Is Seidl's plan optimal for three electrons with a softened Coulomb repulsion?

On a continuous line, the unit cells from x = 0 to 6 have constant densities ρ = A 0.2, B 0.2, C 0.3, D 0.45, E 0.9, F 0.95. Pairs at distance d repel with w = 1/√(d² + 12.25). V is the least mean repulsion of any plan, a joint distribution of the 3 positions with density ρ.

Bounds on V are rounded outwards (lower ones down, upper ones up), and percentages come from the printed numbers. Numbers after “at least” are rounded down, and those after “within” up, as is the constant κ.

With ∫xρ = 12 and ∫x²ρ = 55.10, the mean d² of a pair is at most (55.10 − 144/3) = 7.10, which would need a fixed centre of mass. As w is falling and convex in d², V ≥ 0.681.

The running totals of ρ are 0.2, 0.4, 0.7, 1.15, 2.05, 3. Seidl's plan puts particles where they reach t, t + 1 and t + 2, for t uniform in (0, 1), moving linearly through
t | positions | repulsion, at the unrounded positions
0 | 0, 3.67, 4.94 | 0.631
0.05 | 0.25, 3.78, 5 | 0.640
0.15 | 0.75, 4, 5.11 | 0.661
0.2 | 1, 4.06, 5.16 | 0.672
0.4 | 2, 4.28, 5.37 | 0.718
0.7 | 3, 4.61, 5.68 | 0.759
1 | 3.67, 4.94, 6 | 0.780
Integrating over t gives V ≤ 0.7216135. The plan would be optimal if w were convex in d, but w is concave below d ≈ 2.47. The tangent at d = 4.46 stays under w down to 0, and using it on that stretch makes w convex and gives V ≥ 0.6939721. The two differ because neighbours come within 1.06.

A plan on cell centres becomes a continuous one, with the same distances, when all particles slide together across their cells. This one gives V ≤ 0.7219:
probability | cells | d | repulsion, rounded
0.05 | AEE | 4, 4, 0 | 0.1881 + 0.1881 + 0.2857 = 0.6619
0.15 | AEF | 4, 5, 1 | 0.1881 + 0.1638 + 0.2747 = 0.6266
0.2 | BEF | 3, 4, 1 | 0.2169 + 0.1881 + 0.2747 = 0.6797
0.3 | CEF | 2, 3, 1 | 0.2481 + 0.2169 + 0.2747 = 0.7397
0.15 | DDF | 0, 2, 2 | 0.2857 + 0.2481 + 0.2481 = 0.7819
0.15 | DEF | 1, 2, 1 | 0.2747 + 0.2481 + 0.2747 = 0.7975

For a lower bound, take any plan and round each coordinate up or down at random, independently and without bias, to a mesh of spacing h. That adds a variance of h²/6 on average, so if w″ ≤ κ the repulsion rises by at most κh²/6 for each pair, or κh²/2 in all. Here w″ peaks at d² = 18.375, and κ = 0.00473 suffices. Whatever the plan, each cell's weight goes equally to its ends, giving node occupations m. So for any potential u on the nodes, the rounded plan costs at least the mesh bound, Σmu + min(repulsion − Σu), minimized over all their configurations. For h = 1, with an optimal u rounded:
x = 0, 1, 2, 3, 4, 5, 6: m = 0.1, 0.2, 0.25, 0.375, 0.675, 0.925, 0.475; u = 0, 0.0531, 0.1107, 0.1661, 0.2082, 0.1904, 0.1373
Rounded down, Σmu is 0.48245 and the minimum is 0.22807, with particles at 2, 5 and 5.

Finer meshes, with upper bounds from sliding plans across cells of side h (the best of which stands for V in gap/V), give
h | nodes | mesh bound | κh²/2, rounded up | V ≥ | V ≤ | gap/V | time
1 | 7 | 0.7105 | 0.0024 | 0.7081 | 0.7219 | 1.9% | <0.01 s
1/2 | 13 | 0.7150 | 0.0006 | 0.7144 | 0.7178 | 0.47% | 0.01 s
1/4 | 25 | 0.71606 | 0.00015 | 0.71591 | 0.71676 | 0.12% | 0.01 s
1/8 | 49 | 0.716321 | 0.000037 | 0.716284 | 0.716496 | 0.030% | 0.02 s
1/16 | 97 | 0.716388 | 0.000010 | 0.716378 | 0.716432 | 0.0075% | 0.1 s
1/32 | 193 | 0.7164043 | 0.0000024 | 0.7164019 | 0.7164153 | 0.0019% | 1 s

In the finest mesh plan, particles can coincide, and the centre of mass has variance 0.13, against 0.33 in Seidl's. A particle's mean distance to its nearest neighbour, by its cell, is (uncertified)
cell | A | B | C | D | E | F
Seidl's plan | 3.38 | 2.67 | 1.94 | 1.36 | 1.09 | 1.09
mesh plan | 4.07 | 3.29 | 1.89 | 0.53 | 0.74 | 1.15

The best of these bounds are 0.7164019 ≤ V ≤ 0.7164153, so Seidl's plan is too high by at least 0.72%. Changing the range in w = 1/√(d² + s), and taking the better of the mesh h = 1/16 and the bounds from Seidl's plan:
s | V ≥ | V ≤ | Seidl's plan | which is
1 | 1.41000 | 1.41036 | 1.41036 | within 0.026%, but not proved optimal
4 | 1.03987 | 1.04003 | 1.04239 | too high by at least 0.22%
30.25 | 0.49862 | 0.49865 | 0.50158 | too high by at least 0.58%
110.25 | 0.27750 | 0.27752 | 0.27835 | too high by at least 0.29%